A moment bootstrap for the periodic Anderson model on the triangular lattice at n = 4/3

Spin-½ electrons move on an infinite two-dimensional lattice. Each site i also has a second orbital, labelled i′. The bond vectors, in the lattice basis, are (1,0), (0,1), (1,1). Each site has six bonds.

  H = −Σ_bonds t T_ij + Σ_sites [U₂ d_i′ + ε′ n_i′ − v T_ii′],

with T_ij = Σ_σ (c†_iσ c_jσ + h.c.), n_i = n_i↑ + n_i↓ and d_i = n_i↑ n_i↓. Here t = 1, U₂ = 8, ε′ = −4 and v = 0.75. There are n = 4/3 electrons per site, and e is the ground-state energy per site. Which families of operators raise the lower bound on e most?

Bounds on e are rounded outwards (lower ones down, upper ones up). Gaps and percentages come from the rounded bounds.

For any operators O_a, the matrix ⟨O_a† O_b⟩ is positive semidefinite. The expectation values (moments) of a ground state averaged over the symmetries of H obey this. So the least energy of all symmetric moments that do, and that have the given density, is a lower bound, which a sum of squares certifies. Sites are named by position, so 10 is the site at (1,0). The equations of motion
  [c↑(11), H] = −[c↑(00) + c↑(01) + c↑(10) + c↑(12) + c↑(21) + c↑(22)] − 0.75 c↑(11′),
  [c↑(00′), H] = −0.75 c↑(00) − 4 c↑(00′) + 8 n↓(00′) c↑(00′)
suggest which O to try.

Positive density matrices on single bonds, kept throughout, give e ≥ −7.5637. At that optimum the amplitudes g = ⟨c†_i↑ c_j↑⟩ around the unprimed orbital of a site, with j = i′ included, have Σg² = 6 × 0.46055² + 0.13751² ≈ 1.292, above Pauli's limit ⟨n↑⟩(1 − ⟨n↑⟩) = 0.462 × 0.538 ≈ 0.249. Operators are taken from windows: those of radius 0 and 1, counted in bonds, around the sites 00 01 hold 2 and 10 sites. Taking as O every c_i and c†_i in the largest window gives −5.8279. That optimum has Σg² = 6 × 0.1354² + 0.1224² ≈ 0.125. The orbital is empty, spin up, spin down or doubly occupied with probabilities 0.645, 0.1685, 0.1685 and 0.018, for which Cauchy–Schwarz allows 0.1685(√0.645 + √0.018)² ≈ 0.148. Adding all on-site c†cc gives −5.7468.

Upper bounds come from trial states. Uncorrelated sites, filled at random so as to minimize just the on-site terms, have energy about −4.2573. A Hartree–Fock state (local spins up to 0.48 per orbital, a net spin of 0.23 per site) gives e ≤ −5.5766. Separate strips holding 11/15 of the bonds, in matrix-product states of bond dimension 50, give e ≤ −5.3388. A gap is the distance from a lower bound to −5.5766, relative to the energy −4.2573 + 5.5766 = 1.3193 gained over the uncorrelated sites.

Each round now tries every remaining family and keeps the best. One-site operators fill the window of radius 1, and the others that of radius 0, which has 1 bond. Here a pair i, j is a bond; ñ_i = n_i − 1; b_iσ = (2n_i,−σ − 1)c_iσ; S is the spin. Adjoints and all spin components are included, and an index may be primed. A ground state also has ⟨[H, O]⟩ = 0, which is tried for number-conserving O of low degree whose equation needs no new moments. Each entry is the rise of the rounded lower bound, in percent of the distance 0.1702 from −5.7468 to the upper bound, and 0 stands for anything under 0.05.
family | new moments at first | round 1 | round 2
{n_i, n_i², S_i S_i′, c†_i c_i′, S_i, c†_i c_j} | 254 | 0 | 0
{c_i c_i, c_i c_j} | 70 | 0 | 0
ñ_i c_j | 194 | 0 | 0
S_i c_j | 234 | 0 | 0.2
c†_i c_j c_j | 194 | 0 | 0
S_i S_j | 0 | 0 | 0
ñ_i ñ_j | 0 | 0 | 0
{c†_i b_j, b†_i b_j} | 0 | 0 | 0
S_i b_j | 234 | 0 | 0
ñ_i b_j | 194 | 0 | 0
⟨[H, O]⟩ = 0 | 0 | 0.6 | kept

In the ladder each row adds to those above it. The last columns are some uncertified means at one optimum. Sums and limits use their unrounded values.
added | moments | largest matrix | seconds for this solve alone | lower bound | gap | n_i′ | T_ii′ | T_ij | Σg² | its Cauchy–Schwarz limit
bonds only | 512 | 36 | 0.5 | −7.5637 | 151% | 0.409 | 0.550 | 1.842 | 1.292 | 0.249
c_i | 524 | 36 | 0.7 | −5.8279 | 19% | 0.961 | 0.490 | 0.541 | 0.125 | 0.148
on-site c†cc | 744 | 100 | 1 | −5.7468 | 13% | 0.976 | 0.309 | 0.541 | 0.116 | 0.147
⟨[H, O]⟩ = 0 | 744 | 100 | 1 | −5.7457 | 13% | 0.974 | 0.316 | 0.541 | 0.116 | 0.147
S_i c_j | 978 | 108 | 2 | −5.7454 | 13% | 0.974 | 0.316 | 0.541 | 0.116 | 0.147
A spin with six neighbours has Σ_j S_i·S_j ≥ −2. In the row 'bonds only', the unprimed orbital of a site holds a spin with probability 0.499, which allows −0.998, yet the sum is −1.901. The later rows respect this to 0.01 on that orbital.

From the bound −5.7454 after round 2, leaving out c_i costs 1.2416; on-site c†cc costs 0.0500; ⟨[H, O]⟩ = 0 costs 0.0014; S_i c_j costs 0.0003.

The gap 0.1688 of the best bound splits among the terms of H by the difference of their uncertified means:
term | coefficient per site | mean in the bound | in the best trial state | part of the gap
d_i′ | 8 | 0.0015 | 0.0016 | 0.001
n_i′ | −4 | 0.974 | 0.969 | 0.020
T_ii′ | −0.75 | 0.316 | 0.323 | −0.005
T_ij | −3 | 0.541 | 0.490 | 0.153

Result: −5.7454 ≤ e ≤ −5.5766, a gap of 13%.